Quantum energy of scalar vibrations on the stacked honeycomb lattice at T = 1/2

The infinite stacked honeycomb lattice has sites A and B in each cell (r₁,r₂,r₃). The bonds are A–A(0,0,1), A–B, A–B(−1,0,0), A–B(0,−1,0), B–B(0,0,1) and their translates, where a bare letter means cell 0. Each site has one displacement u, with mass 2 on A and 1 on B and a pinning energy (1/2)u². Bonds have energy ½κ(u − u′)², with κ = 1 on every bond. With ħ and Boltzmann's constant 1, bound W, the excess of the quantum over the classical mean energy per mode.

Bounds are rounded outwards (lower ones down, upper ones up), and the gaps between them come from the printed numbers.

W is the mean of g = T(y coth y − 1), y = √x, over the eigenvalues x = ω² of D, the matrix of force constants with each row divided by the mass of its site. As a sum of 2Tx/(x + ν²) over Matsubara frequencies ν, g(x) has derivatives of alternating sign. The absolute entries of D map the site weights (1, 3) to (17/2, 27), at most 9 times as much, so x ≤ 9, and pinning gives x ≥ 1/2.

Site A has two springs to mass 2 and three springs to mass 1, so Dᵢᵢ = 3 and (D²)ᵢᵢ = 3² + 2×1/4 + 3×1/2 = 11.
Site B has three springs to mass 2 and two springs to mass 1, so Dᵢᵢ = 6 and (D²)ᵢᵢ = 6² + 3×1/2 + 2×1 = 79/2.

For k = 0, 1, …, the moments mₖ = ⟨xᵏ⟩ begin 1, 9/2, 101/4, 162, 17991/16, 130977/16, 1966423/32, 3768381/8. The means of (9 − x)xᵏ begin 9/2, 61/4, 261/4, 5337/16, 15471/8, 391163/32. Those of (x − 1/2)xᵏ begin 4, 23, 1195/8, 16695/16, 243963/32, 917723/16, and with both factors 13, 461/8, 4815/16, 56547/32.

A Gauss, Radau or Lobatto rule replaces the spectrum by a few weighted nodes with the same moments up to order K, fixing none, one or both ends of x's range as nodes. The others are the roots of a polynomial that is orthogonal under the weight which vanishes at those ends. The rule integrates a Hermite interpolant of g, whose remainder has one sign, so rules with a node at 1/2 give lower bounds and the others upper bounds.
K = 1: Lobatto gives (9/17) g(1/2) + (8/17) g(9) ≈ 0.0427 + 0.4741, so W ≥ 0.516.
   Gauss gives g(9/2), so W ≤ 0.592.
K = 2: Radau gives (5/21) g(1/2) + (16/21) g(23/4) ≈ 0.01921 + 0.54776, so W ≥ 0.5669.
   Radau gives (81/101) g(61/18) + (20/101) g(9) ≈ 0.37532 + 0.19950, so W ≤ 0.5749.
K = 3: Lobatto gives (977/6953) g(1/2) + 0.7238 g(461/104) + 0.1357 g(9) ≈ 0.0113 + 0.4230 + 0.1367, so W ≥ 0.5710.
   Gauss, from the roots of 80x² − 774x + 1463, gives 0.57462 g(2.5761) + 0.42538 g(7.0989) ≈ 0.21261 + 0.35952, so W ≤ 0.5722.
K = 4: Radau, from the roots of 4384x² − 47240x + 107915, gives 0.07063 g(1/2) + 0.59383 g(3.2872) + 0.33554 g(7.4884) ≈ 0.00570 + 0.27085 + 0.29520, so W ≥ 0.57175.
   Radau, from the roots of 3908x² − 32382x + 53073, gives 0.466106 g(2.24985) + 0.4567547 g(6.036232) + 0.07714 g(9) ≈ 0.153150 + 0.341020 + 0.077715, so W ≤ 0.57189.
K = 5: Lobatto, from the roots of 75718x² − 720729x + 1441971, gives 0.04686 g(1/2) + 0.5257002 g(2.860101) + 0.3732412 g(6.658494) + 0.054199 g(9) ≈ 0.0037807 + 0.2129379 + 0.3004936 + 0.0546030, so W ≥ 0.571815.
   Gauss, from the roots of 48248x³ − 690444x² + 2864232x − 3271509, gives 0.32834268 g(1.8883296) + 0.4251066 g(4.577456) + 0.2465507 g(7.844527) ≈ 0.0922961 + 0.2549841 + 0.2245541, so W ≤ 0.571835.

Gaps are relative to the last row's midpoint, W ≈ 0.572.
K | W ≥ | W ≤ | gap/W
6 | 0.5718273 | 0.5718298 | 0.00044%
7 | 0.57182846 | 0.57182882 | 6.3×10⁻⁵%
These rules and 16 exact moments took 0.06 s. The Wigner–Kirkwood series begins 3/4 − 101/360 + 6/35 − 1999/16800 ≈ 0.5219. Over a range of T, K = 7 gives:
T | W ≥ | W ≤
2 | 0.183276 | 0.183277
1 | 0.344501 | 0.344502
1/2 | 0.571828 | 0.571829
1/4 | 0.777480 | 0.777530
1/8 | 0.90009 | 0.90035

Taking diagonal elements on A alone, with moments 1, 3, 11, 99/2, 2151/8, 13527/8, …, bounds its kinetic energy per coordinate: 0.45622653 ≤ ⟨p²/2m⟩ ≤ 0.45622666, where classically it is 1/4.